A particle on a graph of six sites and nine bonds with one lead

A particle hops with amplitude −1 along the bonds 1–2, 1–3, 1–4, 2–4, 2–5, 3–4, 3–5, 4–6, 5–6, and along semi-infinite chains: one at site 4. The graph's sites have energies ε, and the chains' sites 0. Is the bottom of the spectrum, E₀, a bound state below the band edge −2?
  (a) ε = (0, 0, 0, 1, 1, 1)
  (b) ε = (1, 0, 0, 1, 0, 1)
  (c) ε = (1, 3, 0, 0, 0, 1)
  (d) ε = (0, 1, 0, 2, 1, 1)

Bounds are rounded outwards (lower ones down, upper ones up). Percentages come from the rounded numbers as printed.

(a) No hopping is positive, so for any positive ψ, H minus the ratios Hψ/ψ is a sum of squares. The least ratio is therefore a lower bound, even if ψ is not normalizable. Let ψ change by a factor x with each step out along a chain, where the ratio is then −x − 1/x. With x = 3/7 and ψ = (22, 20, 20, 21, 13, 9), Hψ on the graph is
  −20 − 20 − 21 = −61, −22 − 21 − 13 = −56, −22 − 21 − 13 = −56, 21 − 22 − 20 − 20 − 9 − 9 = −59, 13 − 20 − 20 − 9 = −36, 9 − 21 − 13 = −25
The least ratio is −59/21 there and −58/21 outside, so E₀ ≥ −59/21 ≥ −2.8096.

For an upper bound, take x = 3/7 and ψ = (9, 8, 8, 9, 5, 4). A chain at site i has the amplitudes ψᵢx, ψᵢx², …, which add ψᵢ²x²/(1 − x²) to the squared norm and −2ψᵢ²x/(1 − x²) to the energy. Over the chains Σψᵢ² = 81, so ⟨H⟩ = [−2(72 + 72 + 81 + 72 + 40 + 72 + 40 + 36 + 20) + 81 + 25 + 16 − 81·(21/20)]/[331 + 81·(9/40)] ≤ −2.7863. As that is below −2, the particle binds.

Hence −2.8096 ≤ E₀ ≤ −2.7863, a gap of 3.0% of the trial state's binding energy (2.7863 − 2 = 0.7863). Numerically (uncertified) E₀ ≈ −2.7905, so the lower bound has 82% of the slack.

(b) With x = 3/7 and ψ = (20, 25, 25, 25, 23, 13), Hψ is
  20 − 25 − 25 − 25 = −55, −20 − 25 − 23 = −68, −20 − 25 − 23 = −68, 25 − 20 − 25 − 25 − 13 − 75/7 = −481/7, −25 − 25 − 13 = −63, 13 − 25 − 23 = −35
The least ratio is −11/4 there and −58/21 outside, so E₀ ≥ −58/21 ≥ −2.7620.

For an upper bound, take x = 3/7 and ψ = (6, 8, 8, 8, 7, 4). Over the chains Σψᵢ² = 64, so ⟨H⟩ = [−2(48 + 48 + 48 + 64 + 56 + 64 + 56 + 32 + 28) + 36 + 64 + 16 − 64·(21/20)]/[293 + 64·(9/40)] = −4196/1537 ≤ −2.7299. As that is below −2, the particle binds.

Hence −2.7620 ≤ E₀ ≤ −2.7299, a gap of 4.4% of the trial state's binding energy (2.7299 − 2 = 0.7299). Numerically E₀ ≈ −2.7333, so the lower bound has 89% of the slack.

(c) With x = 4/9 and ψ = (14, 9, 19, 23, 14, 10), Hψ is
  14 − 9 − 19 − 23 = −37, 27 − 14 − 23 − 14 = −24, −14 − 23 − 14 = −51, −14 − 9 − 19 − 10 − 92/9 = −560/9, −9 − 19 − 10 = −38, 10 − 23 − 14 = −27
The least ratio is −19/7 there and −97/36 outside, so E₀ ≥ −19/7 ≥ −2.7143.

For an upper bound, take x = 4/9 and ψ = (3, 2, 4, 5, 3, 2). Over the chains Σψᵢ² = 25, so ⟨H⟩ = [−2(6 + 12 + 15 + 10 + 6 + 20 + 12 + 10 + 6) + 9 + 12 + 4 − 25·(72/65)]/[67 + 25·(16/65)] = −2557/951 ≤ −2.6887. As that is below −2, the particle binds.

Hence −2.7143 ≤ E₀ ≤ −2.6887, a gap of 3.7% of the trial state's binding energy (2.6887 − 2 = 0.6887). Numerically E₀ ≈ −2.6909, so the lower bound has 91% of the slack.

(d) With x = 6/11 and ψ = (22, 15, 21, 17, 13, 9), Hψ is
  −15 − 21 − 17 = −53, 15 − 22 − 17 − 13 = −37, −22 − 17 − 13 = −52, 34 − 22 − 15 − 21 − 9 − 102/11 = −465/11, 13 − 15 − 21 − 9 = −32, 9 − 17 − 13 = −21
The least ratio is −465/187 there and −157/66 outside, so E₀ ≥ −465/187 ≥ −2.4867.

For an upper bound, take x = 1/2 and ψ = (8, 6, 8, 6, 5, 3). Over the chains Σψᵢ² = 36, so ⟨H⟩ = [−2(48 + 64 + 48 + 36 + 30 + 48 + 40 + 18 + 15) + 36 + 72 + 25 + 9 − 36·(4/3)]/[234 + 36·(1/3)] = −100/41 ≤ −2.4390. As that is below −2, the particle binds.

Hence −2.4867 ≤ E₀ ≤ −2.4390, a gap of 11% of the trial state's binding energy (2.439 − 2 = 0.439). Numerically E₀ ≈ −2.4450, so the lower bound has 87% of the slack.